Casimir inequalities for a spin-½ Heisenberg strip with three sites, two triangles and three pentagons per cell

Each cell n ∈ ℤ has spins aₙ, bₙ and cₙ of length ½ (ħ = 1), and

H = Σₙ [aₙ·bₙ + aₙ·aₙ₊₁ + bₙ·bₙ₊₁ + aₙ·bₙ₊₁ + bₙ·cₙ + cₙ·aₙ₊₂].

Bound the ground-state energy per cell, e, in exact rationals by adding angular momenta.

Bounds and percentage ranges are rounded outwards (lower ends down, upper ends up), but a fraction's decimal after ≈ is rounded to the nearest. The gap and percentages come from the printed bounds.

Averaged over n, let x = ⟨aₙ·bₙ⟩, y = ⟨aₙ·aₙ₊₁ + bₙ·bₙ₊₁⟩/2, z = ⟨aₙ·bₙ₊₁⟩ and u = ⟨bₙ·cₙ + cₙ·aₙ₊₂⟩/2, so that e = x + 2y + z + 2u. A block here is two groups of spins, with one coupling inside each and one between them. The pairs in a group of total length A add up to [A(A + 1) − Σs(s + 1)]/2, and groups of lengths A ≥ B have a scalar product in [−B(A + 1), AB]. A block's lowest level, averaged over its images under the lattice's symmetries, is a linear inequality on the means, and a linear program combines these.

Single bonds give x ≥ −3/4, y ≥ −3/4, z ≥ −3/4 and u ≥ −3/4, so e ≥ −3/4 − 3/2 − 3/4 − 3/2 = −9/2 = −4.5.

Blocks of three spins:
- (a₁ + b₁ + b₂)² ≥ 3/4 (spin ½ or more) puts its three pairs' sum at or above (3/4 − 3×3/4)/2, so x + y + z ≥ −3/4 (the last optimum had −9/4).
- a₂·(a₁ + a₃) ≥ −½×(1 + 1), so y ≥ −1/2 (was −3/4).
- c₁·(b₁ + a₃) ≥ −½×(1 + 1), so u ≥ −1/2 (was −3/4).
Then e = (x + y + z) + y + 2u ≥ −3/4 − 1/2 − 1 = −9/4 = −2.25. An optimal point is x = 1/4, y = −1/2, z = −1/2, u = −1/2.

Blocks of four spins:
- b₂·(b₁ + c₂ + b₃) ≥ −½×(3/2 + 1), so 2y + u ≥ −5/4 (was −3/2).
Then e = (x + y + z) + (1/2)(2y + u) + (3/2)u ≥ −3/4 − 5/8 − 3/4 = −17/8 = −2.125. An optimal point is x = −3/8, y = −3/8, z = 0, u = −1/2. Such blocks of five or six gain nothing in x, y, z and u alone.

Bring in the uncoupled p = ⟨bₙ·aₙ₊₁⟩ and q = ⟨bₙ·aₙ₊₂⟩, which must cancel in the end:
- With a₂ + b₂ of length 0 or 1, (a₂ + b₂)·(a₁ + b₁ + a₃ + b₃) + 3 a₂·b₂ is at least 0 − 9/4 = −9/4 or −3 + 3/4 = −9/4, so 3x + 4y + 2z + 2p ≥ −9/4.
- b₂·(a₁ + b₁ + c₂ + b₃) ≥ −½×(2 + 1), so 2y + z + u ≥ −3/2.
- With a₂ + a₃ of length 0 or 1, −2 b₁·(a₂ + a₃) + a₂·a₃ is at least 0 − 3/4 = −3/4 or −1 + 1/4 = −3/4, so y − 2p − 2q ≥ −3/4.
- (b₁ + c₁ + a₃)² ≥ 3/4 (spin ½ or more) puts its three pairs' sum at or above (3/4 − 3×3/4)/2, so 2u + q ≥ −3/4.
Then e = (1/4)(x + y + z) + (1/4)(3x + 4y + 2z + 2p) + (1/4)(2y + z + u) + (1/4)(y − 2p − 2q) + (3/4)u + (1/2)(2u + q) ≥ −3/16 − 9/16 − 3/8 − 3/16 − 3/8 − 3/8 = −33/16 = −2.0625. An optimal point is x = −1/16, y = −5/16, z = −3/8, u = −1/2, p = −1/32, q = 1/4.

Bring in the uncoupled r = ⟨bₙ·cₙ₊₁ + cₙ·aₙ₊₃⟩/2 and t = ⟨aₙ·cₙ₊₁ + cₙ·bₙ₊₃⟩/2, which must cancel in the end:
- With a₁ + b₁ + c₂ of length ½ or 3/2, 3 b₂·(a₁ + b₁ + c₂) + a₁·b₁ + a₁·c₂ + b₁·c₂ is at least −9/4 − 3/4 = −3 or −15/4 + 3/4 = −3, so x + 3y + 3z + 3u + r + t ≥ −3.
- With a₁ + b₁ of length 0 or 1, −2 c₂·(a₁ + b₁) + a₁·b₁ is at least 0 − 3/4 = −3/4 or −1 + 1/4 = −3/4, so x − 2r − 2t ≥ −3/4.
Then e = (1/6)(x + 3y + 3z + 3u + r + t) + (1/4)(3x + 4y + 2z + 2p) + (1/12)(x − 2r − 2t) + (1/8)(2y + u) + (1/4)(y − 2p − 2q) + (3/8)u + (1/2)(2u + q) ≥ −1/2 − 9/16 − 1/16 − 5/32 − 3/16 − 3/16 − 3/8 = −65/32 ≈ −2.0313. An optimal point is x = −1/16, y = −3/8, z = −7/32, u = −1/2, p = −1/16, q = 1/4, r = 1/8, t = 7/32.

All two-group blocks of up to six among nine consecutive spins (ordered a₁, b₁, c₁, a₂, …), with 17 unknowns, give e ≥ −1.8153 from 12 inequalities, a separate certificate that is not printed. The uncoupled p, q, r and t were picked with hindsight, by trying subsets of the means in this program's certificate.

From above, take products of blocks in which two groups at full length are coupled to their least total spin. The projection theorem gives the moments, and a bond between blocks has their product. Periods of 1, 2 and 3 cells were searched.
- Single spins, repeated every two cells: point a₁, b₁, c₂ up and c₁, a₂, b₂ down. Then x = 1/4, y = −1/4, z = −1/4 and u = −1/4, so e ≤ −1.
- Pairs, repeated every two cells: couple a₁ with a₂ to a singlet, so that ⟨a₁·a₂⟩ = −3/4; likewise b₁ with c₁; likewise b₂ with c₂. Then x = 0, y = (−3/4 + 3×0)/4 = −3/16, z = 0 and u = (−2×3/4 + 2×0)/4 = −3/8, so e ≤ −9/8 = −1.125.
- Up to four spins, repeated every two cells: couple b₁ + a₃ (spin 1) with c₁ to total spin ½, pointing up, so that, for example, ⟨b₁·c₁⟩ = −1/2, ⟨bᶻ₁⟩ = 1/3 and ⟨cᶻ₁⟩ = −1/6; likewise b₂ + a₄ with c₂, pointing down. Then x = 1/9, y = −1/9, z = −1/9 and u = −1/2, so e ≤ −11/9 ≈ −1.2222.

Numerically, weighted clusters of 13 spins certify e ≥ −1.664 (0.7 s for the best cluster tried), and a matrix-product state of bond dimension 32 certifies e ≤ −1.568 (1 s). The gap between the rational bounds −1.8153 (from all two-group blocks) and −11/9 is 0.593, about 38% of |e| ≈ 1.568. By the numerical bounds, the rational lower bound's own error is 25 to 42% of that gap.

The matrix-product state has x = 0.136, y = −0.298, z = −0.247, u = −0.431, p = −0.135, q = 0.185, r = 0.169 and t = 0.141 (uncertified). Its excess over −65/32 is the sum of each inequality's slack times its multiplier:

inequality | slack | multiplier | product
x + 3y + 3z + 3u + r + t ≥ −3 | 0.518 | 1/6 | 0.086
3x + 4y + 2z + 2p ≥ −9/4 | 0.702 | 1/4 | 0.176
x − 2r − 2t ≥ −3/4 | 0.266 | 1/12 | 0.022
2y + u ≥ −5/4 | 0.223 | 1/8 | 0.028
y − 2p − 2q ≥ −3/4 | 0.352 | 1/4 | 0.088
u ≥ −1/2 | 0.069 | 3/8 | 0.026
2u + q ≥ −3/4 | 0.073 | 1/2 | 0.037

These products, from the rounded means, add up to 0.463.

With coupling J on the u bonds, e = x + 2y + z + 2Ju. Leaving out the uncoupled pairs, the inequalities above give:

J | optimal x, y, z, u | e ≥
0 to 1/4 | −1/4, −1/2, 0, −1/4 | −5/4 − (1/2)J
1/4 to 4 | −1/4, −3/8, −1/8, −1/2 | −9/8 − J